An angle-dependent inverse-square term in three dimensions

(a) In polar coordinates in three dimensions, let K = −∇² + r² + V(θ)/r² with V = 3 − 2 cos θ + (1/4) cos³θ (ħ²/2m = 1). Decide whether K is bounded below, and if so enclose its lowest energy E₀.
(b) As in (a), with V = 3 − 2 cos θ + (1/2) cos³θ.
(c) As in (a), with V = 3 − 2 cos θ + cos³θ.

Bounds are rounded outwards (lower ones down, upper ones up). Gaps and percentages come from the rounded numbers as printed.

(a) Let Λ be the lowest level of the angular operator H = L² + V. The radial problem has Λ/r², so by Hardy's inequality K is bounded below if Λ > −1/4, and not if Λ < −1/4. The ground state of H has no node, so work among functions of θ alone. The angular Laplacian is Δψ = ψ″ + ψ′ cot θ, with weight sin θ. With c = cos θ ∈ [−1, 1], V = c³/4 − 2c + 3.

For real W(θ), integrating ‖ψ′ + Wψ‖² by parts gives H = A†A + U, with A = d/dθ + W and U = V + div W − W², where div W = W′ + W cot θ. As A†A ≥ 0, Λ ≥ inf U, and a number lies under U if the difference can be written with no negative term. With W = (bc + a) sin θ, U = b²c⁴ + (2ab + 1/4)c³ + (a² − b² + 3b)c² + (−2ab + 2a − 2)c − a² − b + 3, and inf U is largest near a = 0.830 and b = −0.200. For W = (83/100 − c/5) sin θ,
  div W = −3c²/5 + 83c/50 + 1/5 and W² = −c⁴/25 + 83c³/250 − 6489c²/10000 − 83c/250 + 6889/10000
  U = c⁴/25 − 41c³/500 + 489c²/10000 − c/125 + 25111/10000
  U − 2509/1000 = (1/25)(c² − 41c/40 + 1/12)² + (1/4800)(c − 14/5)² + 17/90000 ≥ 0
so Λ ≥ 2509/1000 = 2.509.

Take ψ = 1 + 5c/6 + c²/4, so that ψ′ = (−c/2 − 5/6) sin θ. Averaging over the normalized measure, ⟨cⁿ⁺²⟩/⟨cⁿ⟩ = (n + 1)/(n + 3) and odd moments vanish, so ⟨c²⟩ = 1/3, ⟨c⁴⟩ = 1/5 and ⟨c⁶⟩ = 1/7. Then
  norm = ⟨c⁴/16 + 5c³/12 + 43c²/36 + 5c/3 + 1⟩ = 1/80 + 43/108 + 1 = 3047/2160
  kinetic = ⟨−c⁴/4 − 5c³/6 − 4c²/9 + 5c/6 + 25/36⟩ = −1/20 − 4/27 + 25/36 = 67/135
  potential = ⟨c⁷/64 + 5c⁶/48 + 25c⁵/144 − 11c⁴/48 − 8c³/9 + c²/4 + 3c + 3⟩ = 5/336 − 11/240 + 1/12 + 3 = 641/210
and Λ ≤ (67/135 + 641/210)/(3047/2160) = 53656/21329 < 2.51564.

So K is bounded below. Its Friedrichs extension has E₀ = 2(1 + √(Λ + 1/4)), which increases with Λ: E₀ ≥ 2(1 + √(2759/1000)) = 2 + √27590/50 > 5.32204 and E₀ ≤ 2(1 + √(235953/85316)) < 5.32605.

So 5.32204 ≤ E₀ ≤ 5.32605, a gap of 0.075% of E₀ itself. Numerically (uncertified) E₀ ≈ 5.325803. On the same scale the lower bound misses it by 0.071%, and the upper by 0.0046%.

(b) With c = cos θ ∈ [−1, 1], V = c³/2 − 2c + 3.

With W = (bc + a) sin θ, U = b²c⁴ + (2ab + 1/2)c³ + (a² − b² + 3b)c² + (−2ab + 2a − 2)c − a² − b + 3, and inf U is largest near a = 0.768 and b = −0.208. For W = (19/25 − c/5) sin θ,
  div W = −3c²/5 + 38c/25 + 1/5 and W² = −c⁴/25 + 38c³/125 − 336c²/625 − 38c/125 + 361/625
  U = c⁴/25 + 49c³/250 − 39c²/625 − 22c/125 + 1639/625
  U − 127/50 = (c − 3/5)²[(c + 1)(c/25 + 51/250) + 3/250] + (29/6250)(1 − c) ≥ 0
so Λ ≥ 127/50 = 2.54.

Take ψ = 1 + 4c/5 + c²/5, so that ψ′ = (−2c/5 − 4/5) sin θ. Averaging over the normalized measure, ⟨cⁿ⁺²⟩/⟨cⁿ⟩ = (n + 1)/(n + 3) and odd moments vanish, so ⟨c²⟩ = 1/3, ⟨c⁴⟩ = 1/5 and ⟨c⁶⟩ = 1/7. Then
  norm = ⟨c⁴/25 + 8c³/25 + 26c²/25 + 8c/5 + 1⟩ = 1/125 + 26/75 + 1 = 508/375
  kinetic = ⟨−4c⁴/25 − 16c³/25 − 12c²/25 + 16c/25 + 16/25⟩ = −4/125 − 4/25 + 16/25 = 56/125
  potential = ⟨c⁷/50 + 4c⁶/25 + 11c⁵/25 + 7c⁴/25 − 31c³/50 − 2c²/25 + 14c/5 + 3⟩ = 4/175 + 7/125 − 2/75 + 3 = 8012/2625
and Λ ≤ (56/125 + 8012/2625)/(508/375) = 2297/889 < 2.58381.

So K is bounded below. Its Friedrichs extension has E₀ = 2(1 + √(Λ + 1/4)), which increases with Λ: E₀ ≥ 2(1 + √(279/100)) = 2 + 3√31/5 > 5.34065 and E₀ ≤ 2(1 + √(10077/3556)) = 2 + √8958453/889 < 5.36679.

So 5.34065 ≤ E₀ ≤ 5.36679, a gap of 0.49% of E₀ itself. Numerically (uncertified) E₀ ≈ 5.366623. On the same scale the lower bound misses it by 0.48%, and the upper by 0.0031%.

(c) With c = cos θ ∈ [−1, 1], V = c³ − 2c + 3.

With W = (bc² + a) sin θ, U = b²c⁶ + (2ab − b²)c⁴ + (4b + 1)c³ + (a² − 2ab)c² + (2a − 2b − 2)c + 3 − a², and inf U is largest near a = 0.582 and b = −0.269. For W = (7/12 − c²/4) sin θ,
  div W = 5c/3 − c³ and W² = −c⁶/16 + 17c⁴/48 − 91c²/144 + 49/144
  U = c⁶/16 − 17c⁴/48 + 91c²/144 − c/3 + 383/144
  U − 3803/1458 = (c − 1/3)²[(1 − c)[(c + 1)[(1 − c)(c/16 + 5/48) + 1/6] + 5/27] + 1/162] + c²/18 ≥ 0
so Λ ≥ 3803/1458 > 2.608.

Take ψ = 1 + 2c/3, so that ψ′ = −(2/3) sin θ. Averaging over the normalized measure, ⟨cⁿ⁺²⟩/⟨cⁿ⟩ = (n + 1)/(n + 3) and odd moments vanish, so ⟨c²⟩ = 1/3 and ⟨c⁴⟩ = 1/5. Then
  norm = ⟨4c²/9 + 4c/3 + 1⟩ = 4/27 + 1 = 31/27
  kinetic = ⟨−4c²/9 + 4/9⟩ = −4/27 + 4/9 = 8/27
  potential = ⟨4c⁵/9 + 4c⁴/3 + c³/9 − 4c²/3 + 2c + 3⟩ = 4/15 − 4/9 + 3 = 127/45
and Λ ≤ (8/27 + 127/45)/(31/27) = 421/155 < 2.717.

So K is bounded below. Its Friedrichs extension has E₀ = 2(1 + √(Λ + 1/4)), which increases with Λ: E₀ ≥ 2(1 + √(8335/2916)) = 2 + √8335/27 > 5.381 and E₀ ≤ 2(1 + √(1839/620)) = 2 + √285045/155 < 5.445.

So 5.381 ≤ E₀ ≤ 5.445, a gap of 1.2% of E₀ itself. Numerically (uncertified) E₀ ≈ 5.4389. On the same scale the lower bound misses it by 1.1%, and the upper by 0.11%.